Temple and Schur bounds for Cu₃Ni as a cubane

Sites 1, 2, 3 are Cu²⁺ (s = 1/2); site 4 is Ni²⁺ (s = 1). H = Σ J Sᵢ·Sⱼ over 6 bonds (model values, cm⁻¹):
J = 40 on 2–4, 3–4
J = 20 on 1–4
J = 10 on 2–3
J = −10 on 1–3
J = −9 on 1–2
Bound E(S), the lowest energy of total spin S, and find the ground state's spin.

Bounds are rounded outwards (lower ones down, upper ones up), and the squared elements w and the terms of Schur's sum are rounded up. Errors and differences come from the printed numbers.

With S(…) summing spins, H is H₀ = 10 S₂·S₃ − 10 S₁·S(2,3) + 40 S(1,2,3)·S₄ plus V = S₁·S₂ − 20 S₁·S₄. If S(2,3) and S(1,2,3) have spins a and b, H₀ has Kambe's levels ε = 10 a(a+1) − 25 b(b+1) + 20 S(S+1) − 43.75. Piece by piece,
  S₁·S₂ ≥ −(1/2)×(1/2 + 1) = −0.75
  −20 S₁·S₄ ≥ −20×(1/2)×1 = −10
So V ≥ −0.75 − 10 = −10.75.

By Weyl, a sector's nth level is at least its nth ε − 10.75; ρ is this bound for n = 2. Its first Kambe state has ⟨H⟩ = η ≥ E, where each bond of V adds J × projection factors × the dot product of the groups it joins. V's squared elements w to other states follow from 6j symbols, and only nonzero ones are listed. Temple gives E ≥ η − Σw/(ρ − η) if η < ρ. The Schur complement gives E ≥ L if L < ρ and Σ w/(ε − 10.75 − L) ≤ η − L.

S = 1/2, 3 multiplets: (a, b) = (1, 3/2) at ε = −102.5, (0, 1/2) at −47.5, (1, 1/2) at −27.5.
  η = −102.5 + 1×(1/2)×(1/2) − 20×(1/3)×(−5/2) = −1027/12, between −85.583334 and −85.583333, and ρ = −58.25.
  To (1, 1/2) at −27.5: w = 20²×2/9 < 88.88889
  Temple: E ≥ −85.583334 − 88.88889/27.333333 ≥ −88.84.
  Schur: L = −87.4 works, as 88.88889/49.15 ≤ 1.808523 ≤ 1.816666.

S = 3/2, 3 multiplets: (a, b) = (1, 3/2) at ε = −42.5, (0, 1/2) at 12.5, (1, 1/2) at 32.5.
  η = −42.5 + 1×(1/2)×(1/2) − 20×(1/3)×(−1) = −427/12, between −35.584 and −35.583, and ρ = 1.75.
  To (1, 1/2) at 32.5: w = 20²×5/9 < 222.3
  Temple: E ≥ −35.584 − 222.3/37.333 ≥ −41.54.
  Schur: L = −39.23 works, as 222.3/60.98 ≤ 3.646 ≤ 3.646.

Diagonalization certifies −87.27313 ≤ E(1/2) ≤ −87.27312. Errors from that upper end, relative to η − E ≈ −85.583333 + 87.27312 = 1.689787, with Schur and Ritz keeping the lowest Kambe states exactly:
  Weyl: ≥ −113.25 (1537%)
  Temple: ≥ −88.84 (93%)
  1 state: ≥ −87.4 (7.5%), ≤ −85.583333 (100%)
  2 states: ≥ −87.40 (7.5%), ≤ −85.583333 (100%)
With the true second level, about −33.00994, in place of ρ, Temple's formula would give −85.583333 − 88.88889/52.573393 ≈ −87.27409, an error of 0.057%.

For other spins Weyl gives E(5/2) ≥ 46.75 from (1, 3/2). So S = 1/2 is lowest, by between −39.23 + 87.27312 = 48.04312 and −35.583 + 87.27313 = 51.69013 cm⁻¹.